Quantum bond vibrations in an acyclic C₁₃H₁₅ skeleton

In a Su–Schrieffer–Heeger model without Coulomb terms, 13 π electrons in all, each of spin ½, move on 13 carbon atoms, bonded along 1–2–3–4–5–6–7–8–9–10–11, 3–12–13. The one-electron matrix h has −t on each of the 12 bonds, and each t is the coordinate of its own untruncated oscillator, with the potential (t − 1)²/κ and the quantum ω. In units of an unstrained bond's hopping, κ = 0.5 and ω = 0.05. Enclose the ground energy E, counted from the free oscillators' zero-point energy.

Bounds are rounded outwards (lower ones down, upper ones up), and both terms of a bond's energy are rounded so as to lower it. The tables' gaps come from the printed numbers.

At t = 1, det(x + h) = x(x − 1)²(x + 1)²(x⁸ − 10x⁶ + 33x⁴ − 38x² + 7). The occupied Hückel levels are −2.056, −1.833, −1.478, −1.000, −1.000, −0.475, 0, the last singly, which before rounding give −15.685. A Lewis structure that doubles 2–3, 4–5, 6–7, 8–9, 10–11, 12–13, at t = 1.5, gives E ≤ −6·2.5 = −15.

At any geometry the electrons' energy is at least −tr|X|, with X = h − μ, and tr|X| ≤ tr(A + XA⁻¹X)/2 for every matrix A > 0. That is quadratic in the t's, so H lies above a set of softened harmonic oscillators. For μ = 0 and a diagonal A, each atom adds −A/2. A bond gains −ct², with c the mean of 1/A on its two atoms, and its ground energy is −c/(1 − κc) + (ω/2)(√(1 − κc) − 1).
A = 1.9, as in McClelland's bound, gives E ≥ −13·0.95 − 12(0.7143 + 0.0036) = −20.9648. Better, take A = 1.4 on the three atoms with one bond, 1.9 on the nine atoms with two bonds and 2.3 on the one atom with three bonds:
three bonds of type 1–2: c = 165/266, 1 − κc = 367/532, energy −0.8992 − 0.0043
six bonds of type 2–2: c = 10/19, 1 − κc = 14/19, energy −0.7143 − 0.0036
three bonds of type 2–3: c = 210/437, 1 − κc = 332/437, energy −0.6326 − 0.0033
So E ≥ −(3·1.4 + 9·1.9 + 1·2.3)/2 − 3·0.9035 − 6·0.7179 − 3·0.6359 = −20.7256.

From above, relaxing the bonds to t = 1 + κp, with p the bond order, moves the levels to −2.67, −2.41, −1.96, −1.44, −1.36, −0.71, 0, at an elastic cost of 2.715. From the unrounded levels, that determinant gives E ≤ −18.379, and mixing in states with one phonon and one electron–hole pair gives E ≤ −18.396 (30 ms). The tables give upper minus lower bound relative to the upper bound's gain over Hückel, here 2.711. The choice A = |X|, with μ at the Fermi level, makes the inequality exact at one geometry, but here μ lies on the half-filled level, so |X| is singular. The first two rows are worked above, and the last bound is a separate certificate with a full matrix A.
A | E ≥ | gap
a number | −20.9648 | 95%
by number of bonds | −20.7256 | 86%
optimized (10 ms) | −18.567 | 6.3%

The optimized A leaves frequencies of 0.34, 0.41, 0.46, 0.47, 0.50, 0.51, 0.80, 0.83, 0.84, 0.85, 0.86, 0.87 times ω. Against the determinant it loses 0.188, 43% of that in the potential's minimum and 57% in zero-point energy, while the phonon admixture gains 0.017. Uncertified:
bonds | relaxed t | mean t in the lower bound
1–2, 10–11, 12–13 | 1.44 | 1.44
2–3, 3–12 | 1.22 | 1.21
3–4, 4–5 | 1.32 | 1.32
5–6 | 1.30 | 1.30
6–7 | 1.34 | 1.34
7–8 | 1.27 | 1.27
8–9 | 1.37 | 1.37
9–10 | 1.23 | 1.23

one change | range of relaxed t | E ≥, optimized A | E ≤ | gap
ω = 0.03 | as above | −18.522 | −18.389 | 4.9%
ω = 0.3 | as above | −18.983 | −18.465 | 19%
ω = 0.5 | as above | −19.260 | −18.509 | 27%
ω = 1 | as above | −19.882 | −18.594 | 44%
κ = 0.1 | 1.05 to 1.09 | −16.283 | −16.224 | 11%
κ = 0.2 | 1.09 to 1.17 | −16.856 | −16.765 | 8.4%
κ = 0.3 | 1.13 to 1.26 | −17.426 | −17.307 | 7.3%
κ = 1.2 | 1.45 to 2.10 | −22.641 | −22.248 | 6.0%
κ = 1.5 | 1.51 to 2.40 | −24.435 | −23.920 | 6.3%